Bosons at fillings 1/2, 2 and 20 of the lowest Landau level, with Yukawa repulsion

Spinless bosons on the infinite plane are confined to the lowest Landau level, with ν particles per flux quantum. Lengths are in magnetic lengths. The pair potential is v(r) = exp(−2r)/r, with transform v̂(k) = 2π/√(k² + 4). We bound ε, the least interaction energy per particle less the uniform mean field, in this projected model.

Bounds are rounded outwards: lower ones and their terms down, and upper ones (the trial states' energies) up. Gaps and percentages come from the printed numbers.

The guiding centres Rⱼ have a structure factor s = ⟨|Σⱼ exp(ik·Rⱼ)|²⟩/N ≥ 0, averaged over angles and without the mean density's peak. Write x = k² and [f] = ∫s f exp(−x/2) dx. A particle has on average aₘ = 2ν − 2(−1)ᵐ + [Lₘ] ≥ 0 partners of relative angular momentum m, with Laguerre's Lₘ(x). The statistics make aₘ = 0 for odd m. With U = v̂/(4π), ε = ε₀ + [U]/2, where ε₀ = −½∫U exp(−x/2) dx = −0.21069, rounded down. Since s ≥ 0, any W ≤ U has [W] ≤ [U]. A certificate is a W whose moment the constraints bound from below. Interval arithmetic proves each inequality for all x > 0.

ν = 1/2.
W = 0.21L₀ + 0.012L₁ = 0.222 − 0.012x ≤ U

x | 0.5 | 1 | 2 | 4 | 7 | 10 | 15
U | 0.2357 | 0.2236 | 0.2041 | 0.1768 | 0.1508 | 0.1336 | 0.1147
W | 0.2160 | 0.2100 | 0.1980 | 0.1740 | 0.1380 | 0.1020 | 0.0420

So [W] = 0.396 − 0.444ν + 0.21a₀, and ε ≥ −0.21069 + 0.08700 = −0.12369.

ν = 2.
W = −0.027L₁ + 0.004L₃ = −0.023 + 0.015x + 0.012x²/2 − 0.004x³/6 ≤ U

x | 0.5 | 1 | 2 | 4 | 7.4 | 10 | 15
U | 0.2357 | 0.2236 | 0.2041 | 0.1768 | 0.1481 | 0.1336 | 0.1147
W | −0.0141 | −0.0027 | 0.0257 | 0.0903 | 0.1464 | 0.0603 | −0.6980

So [W] = 0.046 + 0.046ν, and ε ≥ −0.2107 + 0.0690 = −0.1417.

ν = 20. Use the same certificate.

So [W] = 0.046 + 0.046ν, and ε ≥ −0.2107 + 0.4830 = 0.2723.

From above, a condensate with one vortex in each cell of area 2π has ε = νΣU(G²) exp(−G²/2), over nonzero reciprocal vectors. The triangular lattice's first shells, of six each, have G² = 4π/√3 times 1, 3 and 4, where U = 0.1490, 0.09850 and 0.08701. The table sums all shells, unrounded. Laughlin's 1/p state has aₘ = 0 for m < p, so its energy is at most the largest that the constraints then allow.

State | ν = 1/2 | ν = 2 | ν = 20
triangular vortex lattice | 0.0119 | 0.048 | 0.476
square vortex lattice | 0.0140 | 0.056 | 0.558
Laughlin fluid | −0.1150 (1/2) | – | –
domains of Laughlin's 1/2 and a vortex lattice | – | 0.095 (lattice at ν = 9/4) | –

Optimized lower bounds follow, first from the pair constraints up to a given m, and last with one group of them left out.

Constraints | ν = 1/2 | ν = 2 | ν = 20 | Time
s ≥ 0 alone | −0.2107 | −0.211 | −0.211 | –
m ≤ 1 | −0.1223 | −0.211 | −0.211 | 0.02 s
m ≤ 3 | −0.1223 | −0.141 | 0.277 | 0.03 s
m ≤ 5 | −0.1217 | −0.134 | 0.292 | 0.04 s
m ≤ 7 | −0.1214 | −0.134 | 0.292 | 0.04 s
m ≤ 11 | −0.1214 | −0.133 | 0.294 | 0.07 s
m ≤ 15 | −0.1214 | −0.133 | 0.294 | 0.1 s
m ≤ 19 | −0.1214 | −0.133 | 0.294 | 0.1 s
m ≤ 19 without the statistics' zeros | −0.1222 | −0.211 | −0.211 | –
m ≤ 19 without aₘ ≥ 0 | −0.1751 | −0.140 | 0.288 | –

With gaps relative to |ε₀|:
At ν = 1/2, −0.1214 ≤ ε ≤ −0.1150 (3.0%).
At ν = 2, −0.133 ≤ ε ≤ 0.048 (86%).
At ν = 20, 0.294 ≤ ε ≤ 0.476 (86%).

The first amplitudes at the relaxations' optima are uncertified, and 0 means under 0.0005.

m | 0 | 2 | 4 | 6
pseudopotential Vₘ | 0.226 | 0.00362 | 0.000324 | 0.0000496
ν = 1/2: aₘ with pair constraints | 0 | 1.58 | 5.18 | 0
ν = 2: aₘ with pair constraints | 3.03 | 13.55 | 0 | 12.36
in the best trial state | 4.64 | 12.26 | 0 | 17.14
ν = 20: aₘ with pair constraints | 44.77 | 123.97 | 0 | 165.88
in the best trial state | 46.38 | 122.63 | 0 | 171.42